Temple and Schur bounds for Fe₃Mn as a square with coupled diagonals

Sites 1, 2, 4 are Fe³⁺ (s = 5/2); site 3 is Mn³⁺ (s = 2). H = Σ J Sᵢ·Sⱼ over 6 bonds (model values, cm⁻¹):
J = 30 on 1–2
J = 25 on 1–4
J = 11 on 2–3
J = 10 on 1–3, 2–4, 3–4
Bound E(S), the lowest energy of total spin S, and find the ground state's spin.

Bounds are rounded outwards (lower ones down, upper ones up), and the squared elements w and the terms of Schur's sum are rounded up. Errors and differences come from the printed numbers.

With S(…) summing spins, H is H₀ = 10 S₂·S₄ + 25 S₁·S(2,4) + 10 S(1,2,4)·S₃ plus V = 5 S₁·S₂ + S₂·S₃. If S(2,4) and S(1,2,4) have spins a and b, H₀ has Kambe's levels ε = −7.5 a(a+1) + 7.5 b(b+1) + 5 S(S+1) − 226.875. Piece by piece,
  S₂·S(1,3) ≥ −(5/2)×(9/2 + 1) = −13.75
  4 S₁·S₂ ≥ −4×(5/2)×(5/2 + 1) = −35
Pairs in several pieces get their full J: 4 + 1 = 5 on 1–2. So V ≥ −13.75 − 35 = −48.75.

By Weyl, a sector's nth level is at least its nth ε − 48.75; ρ is this bound for n = 2. Its first Kambe state has ⟨H⟩ = η ≥ E, where each bond of V adds J × projection factors × the dot product of the groups it joins. V's squared elements w to other states follow from 6j symbols, and only nonzero ones are listed. Temple gives E ≥ η − Σw/(ρ − η) if η < ρ. The Schur complement gives E ≥ L if L < ρ and Σ w/(ε − 48.75 − L) ≤ η − L.

S = 1/2, 10 multiplets: (a, b) = (5, 5/2) at ε = −382.5, (4, 3/2) at −345, (4, 5/2) at −307.5, (3, 3/2) at −285, …
  η = −382.5 + 5×(1/2)×(−15) + 1×(6/7)×(−7) = −426, and ρ = −393.75.
  To (4, 3/2) at −345: w < 0.6112
  To (4, 5/2) at −307.5: w = (5×5 − 4×1)²×11/144 < 33.69
  Temple: E ≥ −426 − 34.3012/32.25 ≥ −427.064.
  Schur: L = −426.499 works, as 0.6112/32.749 + 33.69/70.249 ≤ 0.0187 + 0.4796 = 0.4983 ≤ 0.499.

S = 3/2, 17 multiplets: (a, b) = (5, 5/2) at ε = −367.5, (4, 3/2) at −330, (5, 7/2) at −315, (3, 1/2) at −292.5, …
  η = −367.5 + 5×(1/2)×(−15) + 1×(6/7)×(−11/2) = −2868/7, between −409.7143 and −409.7142, and ρ = −378.75.
  To (4, 3/2) at −330: w < 2.139
  To (5, 7/2) at −315: w < 0.9184
  To (4, 5/2) at −292.5: w = (35×5 − 22×1)²×11/7056 < 36.5
  To (4, 7/2) at −240: w < 0.01134
  Temple: E ≥ −409.7143 − 39.56874/30.9642 ≥ −410.993.
  Schur: L = −410.331 works, as 2.139/31.581 + 0.9184/46.581 + 36.5/69.081 + 0.01134/121.581 ≤ 0.0678 + 0.0198 + 0.5284 + 0.0001 = 0.6161 ≤ 0.6167.

Diagonalization certifies −426.39294 ≤ E(1/2) ≤ −426.39293. Errors from that upper end, relative to η − E ≈ −426 + 426.39293 = 0.39293, with Schur and Ritz keeping the lowest Kambe states exactly:
  Weyl: ≥ −431.25 (1236%)
  Temple: ≥ −427.064 (171%)
  1 state: ≥ −426.499 (27%), ≤ −426 (100%)
  2 states: ≥ −426.496 (26%), ≤ −426.013 (96.7%)
  3 states: ≥ −426.39368 (0.19%), ≤ −426.3897 (0.82%)
  5 states: ≥ −426.39294 (<0.01%), ≤ −426.39291 (<0.01%)
Second-order perturbation theory, −426 − 0.6112/37.5 − 33.69/75 ≈ −426.465, is too low by 18% of η − E.

For other spins Weyl gives E(5/2) ≥ −391.25 from (5, 5/2), E(7/2) ≥ −356.25 from (5, 5/2), E(9/2) ≥ −311.25 from (5, 5/2), and no less for the rest. So S = 1/2 is lowest, by between −410.331 + 426.39293 = 16.06193 and −409.7142 + 426.39294 = 16.67874 cm⁻¹.